Weighted clusters for the spin-1/2 Heisenberg model on the ruby lattice, J = (0.4, 1)

Spins 1/2 sit on the infinite ruby lattice (3.4.6.4). Its 2D cell has six sites (A1 to A6), and A4(0,1) is A4 shifted by (0,1) cells. Each cell's twelve bonds form two symmetry classes:
class 1, J₁ = 0.4: A1–A3, A1–A6, A2–A4, A2–A5, A3–A6, A4–A5 (making triangles)
class 2, J₂ = 1: A1–A2, A1–A4(0,1), A2–A3(−1,0), A3–A5(0,1), A4–A6(−1,0), A5–A6 (making hexagons)
H = Σ J Sᵢ·Sⱼ counts each bond once, with ħ = 1. Bound the ground-state energy per site, e.

Bounds are rounded outwards (lower ones down, upper ones up), and a tiny safety margin can shift even round values. Unless stated otherwise, gaps and percentages come from the printed numbers.

Let c₁, c₂ be the means of ⟨S·S⟩ over each class. Then e = 0.4 c₁ + c₂. Adding angular momenta shows 2c₂ ≥ −1 on a two-arm star (A1, A2, A4(0,1)) and c₁ + 2c₂ ≥ −5/4 on a three-arm star (A1, A2, A3, A4(0,1)). Multiplying by 0.1 and 0.4 and summing gives e ≥ −0.6000.

Any state bounds e from above. These repeat a unit along the given cell vectors, perhaps with commuting or disjoint gates on top, so that interval arithmetic can evaluate them on the infinite lattice.
optimized unit | repeated by | e ≤
18 unentangled spins | (1,1) (1,−2) | −0.3 + 10⁻⁶
18 spins with 36 commuting gates exp(−iθSᶻSᶻ), one a bond, in local axes | (1,1) (1,−2) | −0.4378
two 12-site clusters | (2,0) (0,2) | −0.4709
two 12-site clusters joined by eight 3-site gates | (2,−2) (1,1) | −0.4709

For Anderson's cluster bound, spread one cell's total couplings, 2.4 for c₁ and 6 for c₂, over the matching terms in a cluster, to make an operator W. Averaged over its symmetry copies, ⟨W⟩ = 6e in the ground state, so e ≥ λ/6 for its lowest eigenvalue λ. The weights can be tuned, and other terms added with weights that cancel over equivalent places, since neither changes that average. These are six of 47 clusters tried with tuned weights, each the best trade-off of bound and simplicity in its size range, except V, picked as a weaker contrast:
I, A1 with its four neighbours: A1, A3, A6, A2, A4(0,1)
II, A1 with its four neighbours and three further sites: A1, A2, A4(0,1), A3(−1,0), A6(−1,1), A5(−1,1), A3, A6
III, a class-2 hexagon with five of its twelve neighbours: A1, A2, A3(−1,0), A5(−1,1), A6(−1,1), A4(0,1), A1(−1,1), A3(−1,1), A2(−1,1), A2(0,1), A4(−1,1)
IV, A1 with its four neighbours and seven further sites: A1, A2, A4(0,1), A3(−1,0), A6(−1,1), A5(−1,1), A3, A6, A5, A5(0,1), A4, A2(0,1)
V, a class-1 triangle with its six neighbours and three further sites: A1, A3, A6, A2, A5, A2(1,0), A4(1,0), A4(0,1), A5(0,1), A4, A2(0,1), A5(1,0)
VI, a square with four of its six neighbours and eight further sites: A1, A2, A5, A6, A3(−1,0), A3(0,−1), A4(1,0), A4(0,1), A1(0,−1), A2(1,0), A5(0,1), A6(−1,0), A1(−1,0), A2(0,1), A5(1,0), A6(0,−1)

The table has certified lower bounds on e, with the number of free weights in brackets. The gap is from a row's best bound to the best trial state's energy, relative to that energy's magnitude, 0.4709.
cluster | sites | bonds by class | equal weights | tuned weights | added pair terms | added four-site terms | gap | seconds
I | 5 | 3+2 | −0.6001 | −0.5388 (1) | none free | none free | 14% | <0.1
II | 8 | 3+6 | −0.5672 | −0.5130 (3) | −0.5092 (7) | −0.5090 (24) | 8.1% | 0.1
III | 11 | 7+8 | −0.5639 | −0.5071 (13) | −0.5017 (43) | not run | 6.5% | 1
IV | 12 | 9+8 | −0.5590 | −0.5034 (7) | −0.4988 (23) | not run | 5.9% | 0.8
V | 12 | 12+6 | −0.5577 | −0.5300 (2) | −0.5252 (3) | −0.5246 (11) | 11% | 0.6
VI | 16 | 14+6 | −0.6254 | −0.5407 (4) | −0.5208 (15) | not run | 11% | 17
On IV, tuned weights close 63% of the gap from −0.5590 and added pair terms 5.2%. The 11 sites of III beat the 12 of V by 0.0229.

Number the sites of IV from 1 to 12. Each row's terms share its weight evenly.
for | terms | equal weight | mean in a ground state of that W | tuned weight
c₁ | 1–7, 1–8 | 8/15 | −0.089 | 0.609
c₁ | 2–9, 3–10 | 8/15 | −0.089 | 0.727
c₁ | 2–11, 3–12 | 8/15 | −0.137 | 0.75
c₁ | 7–8 | 4/15 | −0.051 | 0.117
c₁ | 9–11, 10–12 | 8/15 | −0.097 | 0.197
c₂ | 1–2, 1–3 | 1.5 | −0.449 | 3.244
c₂ | 2–4, 3–5 | 1.5 | −0.449 | 1.974
c₂ | 4–6, 5–6 | 1.5 | −0.467 | 0.727
c₂ | 7–10, 8–9 | 1.5 | −0.715 | 0.055
Equal weights let c₂ be −0.715 on 7–10 but −0.449 on the equivalent 1–2. Tuning gives these two terms the weights 0.028 and 1.6, and both means become −0.445 in a mixture of the tuned W's lowest states. For total Sᶻ = 0, 1, 2, 3, 4, W's lowest levels are −3.0201, −3.0198, −2.9864, −2.8186, −2.3779, and no other sector goes below the least of them. With these rounded weights, interval Cholesky factorization proves W ≥ −3.0201, so e ≥ −0.5034.

That optimum still tells apart operators that the lattice makes equivalent. Added terms equalize the sets (a), (b) and (c) in turn, each the best of up to four tried, using eight of the 16 further free weights.
set | added terms | mean just before its turn | weight
(a) | S·S on 1–11, 1–12 | 0.104 | −0.32
(a) | S·S on 2–7, 3–8 | 0.112 | 0.26
(a) | S·S on 4–9, 5–10 | 0.116 | 0.28
(a) | S·S on 7–9, 8–10 | −0.014 | −0.1
(a) | S·S on 7–12, 8–11 | −0.025 | −0.12
(b) | S·S on 1–9, 1–10 | 0.097 | −0.2
(b) | S·S on 2–8, 3–7 | 0.113 | −0.17
(b) | S·S on 4–11, 5–12 | 0.118 | 0.37
(c) | S·S on 2–10, 3–9 | −0.096 | 0.17
(c) | S·S on 4–8, 5–7 | −0.120 | −0.15
(c) | S·S on 6–11, 6–12 | −0.119 | −0.02
The nine earlier weights are now 0.73, 0.67, 0.84, 0.02, 0.14, 3.84, 1.94, 0.23, −0.01. With this rounding, W ≥ −3.0004, so e ≥ −0.5001, a gain of 0.0033. With unrounded weights, the three steps bring 65%, 25% and 10% of the gain. The table's −0.4988 comes from a separate certificate, with all 23 free weights tuned to seven decimals.

The best lower bound is the table's entry for IV with added pair terms, whose certificate isn't printed. So −0.4988 ≤ e ≤ −0.4709, which is 0.1709 to 0.1988 below the unentangled state's −0.3. Diagonalizing 18 sites with periods (1,1) (1,−2) gives an uncertified −0.4936.
uncertified mean | optimum of cluster IV | best trial state | difference × coefficient in e
c₁ | −0.1294 | −0.0241 | 0.0421
c₂ | −0.4470 | −0.4613 | −0.0143
The last column adds up to 0.0278, which differs from cluster IV's gap of 0.0279 owing to rounding.

Retuning cluster IV, without added terms, at other values of J₁ gives these bounds, beside its uncertified means:
J₁ | e ≥ | c₁ | c₂
−0.2 | −0.4795 | 0.12 | −0.46
0 | −0.4672 | 0.00 | −0.47
0.2 | −0.4783 | −0.10 | −0.46
0.6 | −0.5348 | −0.17 | −0.43
0.8 | −0.5699 | −0.18 | −0.42
1.2 | −0.6468 | −0.20 | −0.41
Used as a trial state at another J₁, the original ground state has energy e + (c₁)(J₁ − 0.4), which can't be below that row's bound. Since e ≤ −0.4709, J₁ = 1.2 gives c₁ ≥ (−0.6468 + 0.4709)/0.8 ≥ −0.220 and J₁ = 0 gives c₁ ≤ (−0.4672 + 0.4709)/(−0.4) ≤ −0.009.